Ternary alloy on the centred rectangular lattice: how to share the energy among clusters

The infinite centred rectangular lattice consists of the integer points (x, y) with x + y even, with metric R² = x² + 2y². Each site holds an atom X, Y or Z. An X or Y has the energy −μ, and a pair of them has V, labelled by its symmetry class and species. Z has no energy.

class | R² | example | pairs per site
1 | 3 | (0,0) to (1,1) | 2
2 | 4 | (0,0) to (2,0) | 1

Bound the ground-state energy per site, E₀, for (V₁_XX, V₁_YY, V₁_XY, V₂_XX, V₂_YY, V₂_XY, μ_X, μ_Y) = (3, 1, 1, 2, 1, −1, 1, 2), (5, 5, 1, 2, 2, −3, 2, 10) and (10, 2, 6, −2, 8, −5, 8, 17).

With θ and P the fractions of sites and of ordered pairs that hold those species, the energy per site is E = 2V₁_XX P₁_XX + 2V₁_YY P₁_YY + 4V₁_XY P₁_XY + V₂_XX P₂_XX + V₂_YY P₂_YY + 2V₂_XY P₂_XY − μ_X θ_X − μ_Y θ_Y. If a cluster's energy ε averages to E over its symmetry images, then E₀ ≥ min ε. Equal shares divide each coefficient by the number of such terms in the cluster. Optimized shares, from a linear program, move weight between terms that are congruent under the lattice's symmetries. Consistent marginals also allow differences of congruent products that are not in H, which average to zero too. Every bound is checked exactly on all states. The clusters need not be nested, and a site's letter also stands for its value.

sites | cluster | terms in θ_X, θ_Y, P₁_XX, P₁_YY, P₁_XY, P₂_XX, P₂_YY, P₂_XY | states up to symmetry
4 | a (1,−1), b (0,0), c (2,0), d (1,1) | 4, 4, 4, 4, 8, 1, 1, 2 | 36
5 | a (0,0), b (2,0), c (1,1), d (0,2), e (2,2) | 5, 5, 4, 4, 8, 2, 2, 4 | 81
6 | a (1,−1), b (0,0), c (2,0), d (0,2), e (2,2), f (1,3) | 6, 6, 4, 4, 8, 2, 2, 4 | 216
7 | a (0,0), b (2,0), c (−1,1), d (1,1), e (3,1), f (0,2), g (2,2) | 7, 7, 8, 8, 16, 4, 4, 8 | 648

The 4-site cluster can be checked by hand. The table below lists its states up to symmetry, with their sums of the terms in θ_X, θ_Y, P₁_XX, P₁_YY, P₁_XY, P₂_XX, P₂_YY, P₂_XY, and their energies.
For (3, 1, 1, 2, 1, −1, 1, 2), equal shares for (θ_X, θ_Y, P₁_XX, P₁_YY, P₁_XY, P₂_XX, P₂_YY, P₂_XY) are (−1/4, −1/2, 3/2, 1/2, 1/2, 2, 1, −1), which gives ε₁ ≥ −7/4. Adding −(3/8)(aˣ + dˣ) + (3/8)(bˣ + cˣ) − (1/8)(aʸ + dʸ) + (1/8)(bʸ + cʸ) (aˣ is 1 if a holds X, and otherwise 0), which averages to 0, gives ε₁′ ≥ −5/4.
For (5, 5, 1, 2, 2, −3, 2, 10), equal shares are (−1/2, −5/2, 5/2, 5/2, 1/2, 2, 2, −3), which gives ε₂ ≥ −6. Adding −(23/14)(aˣ + dˣ) + (23/14)(bˣ + cˣ) + (3/14)(aʸ + dʸ) − (3/14)(bʸ + cʸ) − (5/7)(aʸbˣ + aʸcˣ + bˣdʸ + cˣdʸ) + (5/7)(aˣbʸ + aˣcʸ + bʸdˣ + cʸdˣ), which averages to 0, gives ε₂′ ≥ −32/7.
For (10, 2, 6, −2, 8, −5, 8, 17), equal shares are (−2, −17/4, 5, 1, 3, −2, 8, −5), which gives ε₃ ≥ −47/4. Adding −(14/5)(aˣ + dˣ) + (14/5)(bˣ + cˣ) + (23/20)(aʸ + dʸ) − (23/20)(bʸ + cʸ), which averages to 0, gives ε₃′ ≥ −48/5.

abcd | sums of its terms | 4ε₁ | 8ε₁′ | 2ε₂ | 14ε₂′ | 4ε₃ | 10ε₃′
ZZZZ | 0, 0, 0, 0, 0, 0, 0, 0 | 0 | 0 | 0 | 0 | 0 | 0
ZZZX | 1, 0, 0, 0, 0, 0, 0, 0 | −1 | −5 | −1 | −30 | −8 | −48
ZZZY | 0, 1, 0, 0, 0, 0, 0, 0 | −2 | −5 | −5 | −32 | −17 | −31
ZZXZ | 1, 0, 0, 0, 0, 0, 0, 0 | −1 | 1 | −1 | 16 | −8 | 8
ZZXX | 2, 0, 1, 0, 0, 0, 0, 0 | 4 | 8 | 3 | 21 | 4 | 10
ZZXY | 1, 1, 0, 0, 1, 0, 0, 0 | −1 | 0 | −5 | −19 | −13 | 7
ZZYZ | 0, 1, 0, 0, 0, 0, 0, 0 | −2 | −3 | −5 | −38 | −17 | −54
ZZYX | 1, 1, 0, 0, 1, 0, 0, 0 | −1 | −4 | −5 | −51 | −13 | −72
ZZYY | 0, 2, 0, 1, 0, 0, 0, 0 | −2 | −4 | −5 | −35 | −30 | −75
ZXXZ | 2, 0, 0, 0, 0, 1, 0, 0 | 6 | 18 | 2 | 60 | −24 | −4
ZXXX | 3, 0, 2, 0, 0, 1, 0, 0 | 17 | 37 | 11 | 100 | 8 | 48
ZXXY | 2, 1, 0, 0, 2, 1, 0, 0 | 8 | 21 | −1 | 22 | −17 | 25
ZXYZ | 1, 1, 0, 0, 0, 0, 0, 1 | −7 | −10 | −12 | −64 | −45 | −96
ZXYX | 2, 1, 1, 0, 1, 0, 0, 1 | 0 | 1 | −7 | −42 | −21 | −64
ZXYY | 1, 2, 0, 1, 1, 0, 0, 1 | −5 | −7 | −11 | −64 | −46 | −87
ZYYZ | 0, 2, 0, 0, 0, 0, 1, 0 | 0 | 2 | −6 | −48 | −2 | −28
ZYYX | 1, 2, 0, 0, 2, 0, 1, 0 | 3 | 5 | −5 | −44 | 14 | −16
ZYYY | 0, 3, 0, 2, 0, 0, 1, 0 | 2 | 5 | −1 | −10 | −11 | −39
XZZX | 2, 0, 0, 0, 0, 0, 0, 0 | −2 | −10 | −2 | −60 | −16 | −96
XZZY | 1, 1, 0, 0, 0, 0, 0, 0 | −3 | −10 | −6 | −62 | −25 | −79
XZXX | 3, 0, 2, 0, 0, 0, 0, 0 | 9 | 15 | 7 | 26 | 16 | 12
XZXY | 2, 1, 1, 0, 1, 0, 0, 0 | 4 | 7 | −1 | −14 | −1 | 9
XZYX | 2, 1, 0, 0, 2, 0, 0, 0 | 0 | −5 | −5 | −64 | −9 | −90
XZYY | 1, 2, 0, 1, 1, 0, 0, 0 | −1 | −5 | −5 | −48 | −26 | −93
XXXX | 4, 0, 4, 0, 0, 1, 0, 0 | 28 | 56 | 20 | 140 | 40 | 100
XXXY | 3, 1, 2, 0, 2, 1, 0, 0 | 19 | 40 | 8 | 62 | 15 | 77
XXYX | 3, 1, 2, 0, 2, 0, 0, 1 | 7 | 12 | −2 | −20 | 3 | −32
XXYY | 2, 2, 1, 1, 2, 0, 0, 1 | 2 | 4 | −6 | −42 | −22 | −55
XYYX | 2, 2, 0, 0, 4, 0, 1, 0 | 6 | 8 | −4 | −40 | 30 | −4
XYYY | 1, 3, 0, 2, 2, 0, 1, 0 | 5 | 8 | 0 | −6 | 5 | −27
YZZY | 0, 2, 0, 0, 0, 0, 0, 0 | −4 | −10 | −10 | −64 | −34 | −62
YZXY | 1, 2, 0, 0, 2, 0, 0, 0 | −1 | −1 | −9 | −54 | −18 | 6
YZYY | 0, 3, 0, 2, 0, 0, 0, 0 | −2 | −5 | −5 | −32 | −43 | −96
YXXY | 2, 2, 0, 0, 4, 1, 0, 0 | 10 | 24 | −4 | −16 | −10 | 54
YXYY | 1, 3, 0, 2, 2, 0, 0, 1 | −3 | −4 | −10 | −64 | −47 | −78
YYYY | 0, 4, 0, 4, 0, 0, 1, 0 | 4 | 8 | 4 | 28 | −20 | −50

For (3, 1, 1, 2, 1, −1, 1, 2), take species Y at (0,0); species X at (0,2); otherwise species Z, with periods (2,2), (2,−2) (4-site cell). Its moments (θ_X, θ_Y, P₁_XX, P₁_YY, P₁_XY, P₂_XX, P₂_YY, P₂_XY) are (1/4, 1/4, 0, 0, 0, 0, 0, 1/4), so E₀ ≤ −5/4. The table gives a lowest state of each cluster under equal shares, and its lower bounds. Gaps, in brackets, are relative to the ordering energy (a uniformly random configuration’s energy minus this one’s), 4/9 + 5/4 = 61/36. Consistent marginals gain nothing over optimized shares on these clusters.

sites | lowest state | equal | optimized
4 | ZXYZ | −7/4 (30%) | −5/4
5 | XYZXY | −11/5 (56%) | −5/4
6 | ZXYXYZ | −2 (44%) | −5/4
7 | XYZZZXY | −19/14 (6.3%) | −5/4

So E₀ = −5/4. On 4 sites equal shares pick ZXYZ, which, averaged over the cluster's symmetries, gives ⟨bˣ⟩ = 1/2 but ⟨aˣ⟩ = 0, although these are congruent.

For (5, 5, 1, 2, 2, −3, 2, 10), take species X where x ≡ 0, 3 mod 7; species Z for 4, 6; otherwise species Y (7-site cell). Its moments are (2/7, 3/7, 0, 1/7, 1/7, 0, 0, 2/7), so E₀ ≤ −32/7. Gaps, in brackets, are relative to the ordering energy, −14/9 + 32/7 = 190/63. Consistent marginals gain nothing over optimized shares on these clusters.

sites | lowest state | equal | optimized
4 | ZXYZ | −6 (47%) | −32/7
5 | XYZXY | −39/5 (107%) | −32/7
6 | ZXYXYZ | −7 (81%) | −32/7
7 | XYYZZXY | −41/7 (43%) | −32/7

So E₀ = −32/7.

For (10, 2, 6, −2, 8, −5, 8, 17), take species X where x ≡ 0 mod 5; species Y for 2, 3; otherwise species Z (5-site cell). Its moments are (1/5, 2/5, 0, 1/5, 0, 0, 0, 1/5), so E₀ ≤ −48/5. Gaps, in brackets, are relative to the ordering energy, −31/9 + 48/5 = 277/45. Consistent marginals gain nothing over optimized shares on these clusters.

sites | lowest state | equal | optimized
4 | YXYY | −47/4 (35%) | −48/5
5 | XYZXY | −15 (88%) | −48/5
6 | ZXYXYZ | −40/3 (61%) | −48/5
7 | XYZZYXY | −155/14 (24%) | −48/5

So E₀ = −48/5.

The linear programs for the two largest clusters took 0.09 s on 6 sites and 0.3 s on 7 sites.